Two strictly correlated electrons in a dot of 16 squares

In the continuous plane, the density ρ is constant on unit squares, listed with their lowest corners: A (0,0) 0.05, B (1,0) 0.1, C (2,0) 0.1, D (0,1) 0.05, E (1,1) 0.1, F (2,1) 0.1, G (0,2) 0.1, H (1,2) 0.1, J (2,2) 0.15, K (0,3) 0.1, L (1,3) 0.15, M (2,3) 0.15, P (3,3) 0.2, Q (1,4) 0.15, R (2,4) 0.2, Y (2,5) 0.2. Pairs at distance d repel with w = 1/d. V is the least mean repulsion of any plan, a joint distribution of the 2 positions with density ρ.

Bounds on V are rounded outwards (lower ones down, upper ones up). Gaps come from the printed numbers.

With ∫rρ = (4, 6.15) and ∫r²ρ ≈ 33.13, the mean d² of a pair is at most 2(33.13 − 53.82/2) ≈ 12.4, which would need a fixed centre of mass. As w is falling and convex in d², V ≥ 0.283.

A plan on cell centres becomes a continuous one, with the same distances, when all particles slide together across their cells. This one gives V ≤ 0.334:
probability | cells | d² | repulsion, rounded
0.05 | AM | 13 | 0.277
0.1 | BM | 10 | 0.316
0.1 | CL | 10 | 0.316
0.05 | DR | 13 | 0.277
0.1 | ER | 10 | 0.316
0.1 | FQ | 10 | 0.316
0.05 | GP | 10 | 0.316
0.05 | GR | 8 | 0.354
0.1 | HY | 10 | 0.316
0.05 | JQ | 5 | 0.447
0.1 | JY | 9 | 0.333
0.1 | KP | 9 | 0.333
0.05 | LP | 4 | 0.500

For a lower bound, take any plan and round each coordinate up or down at random, independently and without bias, to a mesh of spacing h. That adds a variance of h²/6 on average, so if w″ ≤ κ the repulsion rises by at most κh²/6 for each pair and axis, or κh²/3 in all. Lowering 1/d to (3c² − d²)/(2c³) for d < c makes κ = 2/c³. Whatever the plan, each cell's weight goes equally to its corners, giving node occupations m. So for any potential u on the nodes, the rounded plan costs at least the mesh bound, Σmu + min(repulsion − Σu), minimized over all their configurations. For h = 1 and c = 3.2, with an optimal u rounded:
y = 0, x = 0, 1, 2, 3: m = 0.0125, 0.0375, 0.05, 0.025; u = 0, 0.019, 0.026, 0.019
y = 1, x = 0, 1, 2, 3: m = 0.025, 0.075, 0.1, 0.05; u = 0.043, 0.084, 0.092, 0.084
y = 2, x = 0, 1, 2, 3: m = 0.0375, 0.0875, 0.1125, 0.0625; u = 0.084, 0.138, 0.173, 0.154
y = 3, x = 0, 1, 2, 3, 4: m = 0.05, 0.1125, 0.1375, 0.125, 0.05; u = 0.123, 0.199, 0.23, 0.199, 0.118
y = 4, x = 0, 1, 2, 3, 4: m = 0.025, 0.1, 0.1625, 0.1375, 0.05; u = 0.108, 0.184, 0.215, 0.184, 0.108
y = 5, x = 1, 2, 3: m = 0.0375, 0.1375, 0.1; u = 0.115, 0.149, 0.13
y = 6, x = 2, 3: m = 0.05, 0.05; u = 0.068, 0.06
Rounded down, Σmu is 0.2894 and the minimum is 0.0083, with particles at (3, 2) and (1, 5).

Finer meshes, with upper bounds from sliding plans across cells of side h (the best of which stands for V in gap/V), give
h | nodes | c | mesh bound | κh²/3, rounded up | V ≥ | V ≤ | gap/V | time
1 | 27 | 3.2 | 0.297 | 0.021 | 0.276 | 0.334 | 18% | 0.02 s
1/2 | 85 | 3 | 0.3088 | 0.0062 | 0.3026 | 0.3210 | 5.8% | 0.03 s
1/3 | 175 | 2.9 | 0.3116 | 0.0031 | 0.3085 | 0.3183 | 3.1% | 0.07 s
1/4 | 297 | 2.8 | 0.3136 | 0.0019 | 0.3117 | 0.3175 | 1.8% | 0.2 s
1/6 | 637 | 2.8 | 0.3139 | 0.0009 | 0.3130 | 0.3169 | 1.2% | 0.7 s
1/8 | 1105 | 2.8 | 0.3141 | 0.0005 | 0.3136 | 0.3167 | 0.98% | 2 s

Averages over the finest plan (uncertified):
one electron in | its partner's position | distance
A, around (0.5, 0.5) | (2.4, 3.4) | 3.5
B, around (1.5, 0.5) | (2.2, 3.9) | 3.5
C, around (2.5, 0.5) | (1.6, 3.8) | 3.5
D, around (0.5, 1.5) | (2.8, 3.9) | 3.3
E, around (1.5, 1.5) | (2.5, 4.7) | 3.3
F, around (2.5, 1.5) | (1.6, 4.5) | 3.2
G, around (0.5, 2.5) | (3.2, 3.8) | 3.0
H, around (1.5, 2.5) | (2.8, 5.2) | 3.1
J, around (2.5, 2.5) | (1.7, 5.1) | 2.9
K, around (0.5, 3.5) | (3.3, 3.2) | 2.8
L, around (1.5, 3.5) | (2.9, 1.9) | 3.2
M, around (2.5, 3.5) | (0.7, 1.2) | 3.4
P, around (3.5, 3.5) | (0.7, 3.1) | 2.9
Q, around (1.5, 4.5) | (2.6, 1.6) | 3.1
R, around (2.5, 4.5) | (1.4, 1.4) | 3.4
Y, around (2.5, 5.5) | (2.0, 2.5) | 3.1